Ground-state bootstrap of a Kerr oscillator with two-photon driving

A bosonic mode a has, with no cut-off on the number of quanta,
  H = 0.25a†³a³ + 0.5a†²a² − 0.5(a†² + a²).
Bound its lowest eigenvalue E₀ on both sides.

Bounds, including derived ones, are rounded outwards (lower ones down, upper ones up). Widths and growth factors come from the printed numbers, and keep two significant digits.

Means are taken in a ground state, averaged over a → −a and complex conjugation, so they are real. The equation of motion is
  [a, H] = 0.75a†²a³ + a†a² − a†
For y(m, n) = ⟨a†ᵐaⁿ⟩, stationarity is the recursion
  0.75(m − n) y(m + 2, n + 2) + 0.25(m − n)(3m + 3n + 1) y(m + 1, n + 1) + n y(m + 1, n − 1) + 0.25(m − n)(m² + mn + n² − m − n) y(m, n) − m y(m − 1, n + 1) + 0.5n(n − 1) y(m, n − 2) − 0.5m(m − 1) y(m − 2, n) = 0
Some of its first cases, as ⟨[O, H]⟩ = 0, are
  O = a²: 1.5⟨a†²a⁴⟩ + 3.5⟨a†a³⟩ + ⟨a²⟩ − 2⟨a†a⟩ − 1 = 0
  O = a†a³: 1.5⟨a†³a⁵⟩ + 6.5⟨a†²a⁴⟩ + ⟨a⁴⟩ + 4.5⟨a†a³⟩ − 3⟨a†²a²⟩ − 3⟨a†a⟩ = 0
  O = a⁴: 3⟨a†²a⁶⟩ + 13⟨a†a⁵⟩ + 12⟨a⁴⟩ − 4⟨a†a³⟩ − 6⟨a²⟩ = 0
  O = a†a⁵: 3⟨a†³a⁷⟩ + 19⟨a†²a⁶⟩ + ⟨a⁶⟩ + 25⟨a†a⁵⟩ − 5⟨a†²a⁴⟩ − 10⟨a†a³⟩ = 0
No operator lowers the ground energy, so ⟨O†[H, O]⟩ ≥ 0:
  O = a: −0.75⟨a†³a³⟩ − ⟨a†²a²⟩ + ⟨a²⟩ ≥ 0
  O = a†: 0.75⟨a†³a³⟩ + 3.25⟨a†²a²⟩ − ⟨a²⟩ + 2⟨a†a⟩ ≥ 0
  O = a†a: 2⟨a²⟩ ≥ 0
  O = a²: −1.5⟨a†⁴a⁴⟩ − 3.5⟨a†³a³⟩ + 2⟨a†a³⟩ − ⟨a†²a²⟩ + ⟨a²⟩ ≥ 0
  O = a†²: 1.5⟨a†⁴a⁴⟩ + 15.5⟨a†³a³⟩ − 2⟨a†a³⟩ + 40⟨a†²a²⟩ − 5⟨a²⟩ + 25⟨a†a⟩ + 2 ≥ 0

For a short certificate, H equals −0.426 + Σ v†Gv, where the positive pivots of G's Gaussian elimination show that it is a sum of squares:
  v = (a², a†a, 1), G = [0.50888, 0.08852, −0.4317; 0.08852, 0.0155, −0.07522; −0.4317, −0.07522, 0.3677], pivots ≈ 0.51, 1.0×10⁻⁴, 0.0013
    v†Gv = 0.08852(a†³a + a†a³) + 0.52438a†²a² − 0.4317(a†² + a²) − 0.13494a†a + 0.3677
  v = (a†a², a†²a, a, a†), G = [0.2471, 0, −0.134, −0.0975; 0, 0.0029, 0.00898, −0.00754; −0.134, 0.00898, 0.101, 0.0292; −0.0975, −0.00754, 0.0292, 0.0583], pivots ≈ 0.25, 0.0029, 5.3×10⁻⁴, 2.4×10⁻⁵
    v†Gv = 0.25a†³a³ − 0.08852(a†³a + a†a³) − 0.02438a†²a² − 0.0683(a†² + a²) + 0.13494a†a + 0.0583
So E₀ ≥ −0.426.

By themselves, squares O†O with O above degree 3 add nothing, since their leading terms can't cancel. They count in the rows that impose both ⟨O†O⟩ ≥ 0 and ⟨O†[H, O]⟩ ≥ 0. The table has the least and greatest ⟨H⟩ that the constraints allow, for all O up to a degree, from exactly checked semidefinite duals. The width between them is relative to 0.0536, the best upper bound's gain over the best coherent state, whose energy is about −0.3704.

constraints | free moments | lower | upper | width | seconds
squares only | 9 | −0.424007 | none | — | 0.02
both, degree 3 | 11 | −0.424007 | −0.3334 | 1.7 | 0.06
both, degree 4 | 14 | −0.4239933557 | −0.3895 | 0.64 | 0.09
both, degree 5 | 17 | −0.4239933533 | −0.4239933528 | 9.3×10⁻⁹ | 0.1

A trial state with 70 oscillator states gives E₀ ≤ −0.4239933532. With constraints left out at degree 4, each bound's distance from the opposite end of the best interval, [−0.4239933533, −0.4239933532], grows by the factor in brackets:

restriction | lower | upper
O above degree 3 only annihilates | −0.424007 (×5500) | −0.3546 (×2.0)
O above degree 3 has at most one creation operator | −0.424007 (×5500) | −0.3867 (×1.1)
⟨O†[H, O]⟩ ≥ 0 only to degree 3, stationarity kept | −0.424007 (×5500) | −0.3874 (×1.1)
⟨O†O⟩ only to degree 3 | −0.424007 (×5500) | −0.3760 (×1.4)

With ⟨H⟩ at most the trial state's energy, the constraints bound other means, beside uncertified values.

mean of | certified at degree 4 | an optimum with squares only
a†a | [0.54724, 0.54725] | 0.55
a†²a² | [0.58972, 0.58973] | 0.59
a†² + a² | [1.50188, 1.50190] | 1.50

The best coherent state, rounded to a = 0.8, gives E₀ ≤ −0.3696. On the Fock states |0⟩, |2⟩, |4⟩,
  H = [0, −0.5√2, 0; −0.5√2, 1, −√3; 0, −√3, 12],
and the vector (1, 0.6, 0.08) gives E₀ ≤ −0.42301. The ratio ⟨a†²a²⟩/⟨a†a⟩² is in [1.9691, 1.9693], so the quanta are bunched. The variance of i(a† − a) is in [0.5925, 0.5927], below the vacuum's 1.